Random isotopes in a harmonic striped square lattice: the zero-point energy

Atoms of mass 1 on the infinite striped square lattice (rows of A sites alternate with rows of B sites) have one displacement x each. An A site (1/2 of all) has 2 AA bonds and 2 AB bonds, and a B site has 2 AB bonds and 2 BB bonds. A bond costs ½K(x_i − x_j)², with K = 1 (AA), 2 (AB) and 2 (BB). Independently, with probability 1/3, each A atom has its mass multiplied by 4.
Bound the quantum ground-state energy per atom, e, with ħ = 1.

Bounds and ranges, including those in percent, are rounded outwards (lower ends down, upper ends up). Gaps and other percentages come from the printed bounds.

Let ξ = 1 or 1/4 be the factor on an A atom's inverse mass, so that ξ_k = ⟨ξᵏ⟩ = 3/4, 11/16, 43/64, 171/256. With D the force-constant matrix in mass-weighted coordinates, e = ½ tr √D per atom. This is 1.262402 to 1.262445 if every ξ = 1, and 0.972529 to 0.972604 if every ξ = 1/4. It is jointly concave in the ξ's and, as a trace norm, jointly convex in their square roots. By Jensen's inequality, the uniform crystal with ξ = 3/4 gives e ≤ 1.18405, and that with ξ = 25/36 = ⟨√ξ⟩² gives e ≥ 1.16494. With Φ the force constants, D has the spectrum of D′ = √Φ M⁻¹ √Φ, which is linear in the ξ's. Raising one ξ lowers D′^(−1/2), and with it the slope of e in any other, so e is also concave in the probability. Two pure domains thus give e ≥ 2/3 × 1.262402 + 1/3 × 0.972529 ≥ 1.16577.

At most μ₀ = 1 mode per atom can have ω > 0. The moments μ_k = tr Dᵏ per atom are sums over closed walks on the atoms. Staying has the weight 6/m on A and 8/m on B, and stepping along a bond −K/m. Using one A atom j times brings a factor ξ_j:
μ₁ = 4 + 3ξ₁ = 25/4
μ₂ = 36 + 8ξ₁ + 18ξ₂ + ξ₁² = 879/16
μ₃ = 352 + 96ξ₁ + 72ξ₂ + 108ξ₃ + 18ξ₁ξ₂ = 17771/32
μ₄ = 3632 + 1152ξ₁ + 832ξ₂ + 96ξ₁² + 576ξ₃ + 32ξ₁ξ₂ + 648ξ₄ + 144ξ₁ξ₃ + 73ξ₂² + 2ξ₁²ξ₂ = 1552943/256

Now 2e sums ω over the modes, and μ_k sums ω²ᵏ. By Hölder's inequality, e ≤ ½√(μ₀μ₁) ≤ 1.2500 and e ≥ ½√(μ₁³/μ₂) ≥ 1.0540. Polynomials that are nonnegative for ω ≥ 0 and have no odd power beyond ω, summed over the modes, do better:
(ω − 1.5)²(ω − 3.5)²(ω² + 10ω + 30.25) = ω⁶ − 34.25ω⁴ + 576.4375ω² − 1312.5ω + 833.765625 ≥ 0, so 2625e ≤ 833.765625μ₀ + 576.4375μ₁ − 34.25μ₂ + μ₃, or e ≤ 1.1849.
ω(ω − 3)⁴(ω³ + 12ω² + 52.2ω + 86.4) = ω⁸ − 37.8ω⁶ + 567ω⁴ − 5103ω² + 6998.4ω ≥ 0, so 13996.8e ≥ 5103μ₁ − 567μ₂ + 37.8μ₃ − μ₄, or e ≥ 1.1195.

Such polynomials with n double roots need the moments up to μ_2n, and the best roots are Gauss nodes. The moments are exact, from an expansion in the fluctuations of ξ with the listed number of terms.
n | μ_2n/μ_(2n−1) | terms | e ≥ | e ≤ | gap/upper bound | seconds from n − 1 to n
2 | 10.9 | 176 | 1.131 | 1.183 | 4.4% | 0.002
3 | 11.9 | 666 | 1.1509 | 1.1712 | 1.7% | 0.003
4 | 12.3 | 2291 | 1.1589 | 1.1685 | 0.82% | 0.004
5 | 12.6 | 7509 | 1.1623 | 1.1675 | 0.45% | 0.01
6 | 12.8 | 23983 | 1.1638 | 1.1670 | 0.27% | 0.03
8 | 13.1 | 231874 | 1.16509 | 1.16656 | 0.13% | 0.6
10 | 13.3 | 2156824 | 1.16562 | 1.16641 | 0.068% | 6
The moments haven't caught up with the lower bound from uniform crystals, and 1.16577 ≤ e ≤ 1.16641.

The random mixture lies at most 0.055% above two pure domains. At other probabilities, with n = 9 or the domains for the lower bound:
probability | μ₁ | μ₂ | e ≥ | e ≤ | excess over domains
0.1 | 6.775 | 60.568125 | 1.23341 (domains) | 1.23381 | at most 0.033%
0.25 | 6.4375 | 56.941 | 1.18993 (domains) | 1.19054 | at most 0.051%
0.5 | 5.875 | 50.953125 | 1.11746 (domains) | 1.11823 | at most 0.069%
0.75 | 5.3125 | 45.035 | 1.04499 (domains) | 1.04569 | at most 0.067%
0.9 | 4.975 | 41.518125 | 1.00151 (domains) | 1.00204 | at most 0.053%